Bounds on the spread of a 11bu hole in trans-HAsAsH

HAsAsH is a chain H–As–As–H with dihedral angle τ (0° is cis), with its middle bond along z, lying in the yz plane when planar. It has As–H = 1.54 Å, As–As = 2.26 Å, ∠HAsAs = 93° and τ = 180°. Ĥ is the Coulomb Hamiltonian of 10 electrons (58 more are frozen) in 9 orbitals: 11bu² 12bu² 12ag² 13ag² 5au² of Hartree–Fock (RHF) in cc-pVDZ, and the 4 virtual combinations closest to the STO-3G space. Its rounded integrals define a finite-basis problem, not the continuum one. Energies are in eV, with totals counted from E(RHF) = −4469.489 Eh. The Fock levels are 11bu −19.10 (74% on As), 12bu −12.75 (77% on As), 12ag −12.23 (57% on As), 13ag −9.58 (94% on As), 5au −8.81 (100% on As), 5bg 1.58 (100% on As), 13bu 6.92 (91% on As), 14bu 10.06 (58% on As) and 14ag 10.07 (59% on As). Percentages are uncertified weights of orbitals on sets of like atoms and, below, of vectors in excitations i → a of the RHF determinant (only the largest are listed).

ψ is the lowest of 1402 ¹Ag states (in C₂h). An electron is suddenly removed from 11bu. Bound the probability F(t) that the ion is left less than t above ψ, from k Lanczos steps on the normalized hole state. Their diagonal and off-diagonal elements a_k and b_k are fixed by its first 2k energy moments (ψ comes from an untimed, verified diagonalization). Bounds are rounded outwards. Widths are taken from the printed bounds; other table entries, intermediate steps and diagnostics use unrounded values.

The 11bu spin orbital has occupation 0.9938, and its hole spreads over 2264 ²Bu states with mean a₁ = 19.202, against Koopmans' 19.10. The variance, b₁² = 3.018², is 16% 12ag 13ag → 13bu, 16% 12bu 12ag → 14ag and 13% 12ag² → 14bu. By Cantelli, F(15) ≤ 3.018²/(3.018² + 4.202²) ≈ 0.341 and F(27) ≥ 7.798²/(3.018² + 7.798²) ≈ 0.869.

With a₂ = 24.228 and b₂ = 6.569, the orthonormal polynomials at t = 21 are p₁ = 1.798/3.018 = 0.5958 and p₂ = (−3.228×0.5958 − 3.018)/6.569 = −0.7522. So a line at 21 can hold at most 1/(1 + 0.5958² + 0.7522²) ≈ 0.521. It does so when the Lanczos matrix is extended to 3×3 with the diagonal element 21 − 6.569×0.5958/(−0.7522) ≈ 26.2, which gives the rounded weights 0.4556 at 16.5, 0.5206 at 21 and 0.0239 at 32.2. By the Chebyshev–Markov–Stieltjes inequalities, its weight below t, without and with that line, encloses the true one: F(21) is in [0.455, 0.977]. No gap is needed.

The chain goes on with (a, b) = (35.6, 13.0), (35.5, 18.0), …, and 32 steps take 350 ms. The table bounds F(t), and its last row the most that any cell of a fine partition of the energy axis can hold:
t | k = 1 | k = 2 | k = 4 | k = 8 | k = 16 | k = 32
15 | [0, 0.341] | [0, 0.194] | [0, 0.117] | [0.001, 0.076] | [0.006, 0.022] | [0.008, 0.011]
17 | [0, 0.653] | [0, 0.607] | [0, 0.596] | [0.006, 0.485] | [0.008, 0.374] | [0.011, 0.116]
18 | [0, 0.864] | [0, 0.859] | [0.039, 0.796] | [0.068, 0.774] | [0.316, 0.685] | [0.493, 0.626]
19 | [0, 0.996] | [0.079, 0.935] | [0.213, 0.872] | [0.372, 0.818] | [0.533, 0.730] | [0.597, 0.676]
20 | [0.065, 1] | [0.278, 0.961] | [0.381, 0.921] | [0.542, 0.852] | [0.592, 0.805] | [0.637, 0.733]
21 | [0.261, 1] | [0.455, 0.977] | [0.506, 0.956] | [0.624, 0.893] | [0.643, 0.878] | [0.683, 0.847]
23 | [0.612, 1] | [0.668, 0.996] | [0.687, 0.991] | [0.722, 0.976] | [0.795, 0.933] | [0.842, 0.900]
27 | [0.869, 1] | [0.876, 1] | [0.909, 1] | [0.935, 0.999] | [0.955, 0.998] | [0.972, 0.995]
any one line | ≤ 1 | ≤ 0.90 | ≤ 0.76 | ≤ 0.73 | ≤ 0.63 | ≤ 0.54

Diagonalization (uncertified) finds the main lines 0.29 at 17.18 (41% 12ag 5au → 5bg), 0.22 at 17.31 (31% 5au² → 13bu), 0.11 at 18.23 (24% 12ag 13ag → 13bu) and 0.080 at 21.20 (35% 5au² → 14bu). The widest interval left, at t = 21, is 0.20 eV from the line at 21.20. No line has half the weight, but 32 steps do not prove it.

For each hole, the same bounds on F at a window's two ends bound the weight in it:
hole | occupation | a₁ | b₁ | k | heaviest Ritz line | window | weight in it
11bu | 0.994 | 19.20 | 3.02 | 32 | 0.503 at 17.22 | 15 to 19 | [0.586, 0.667]
12bu | 0.988 | 12.99 | 3.46 | 32 | 0.559 at 11.51 | 10 to 14 | [0.861, 0.863]
12ag | 0.983 | 12.57 | 3.50 | 32 | 0.939 at 11.81 | 10 to 14 | [0.939, 0.940]
13ag | 0.984 | 9.82 | 3.70 | 32 | 0.948 at 9.04 | 7 to 11 | [0.947, 0.949]
5au | 0.951 | 9.45 | 2.12 | 32 | 0.982 at 9.17 | 7 to 11 | [0.981, 0.983]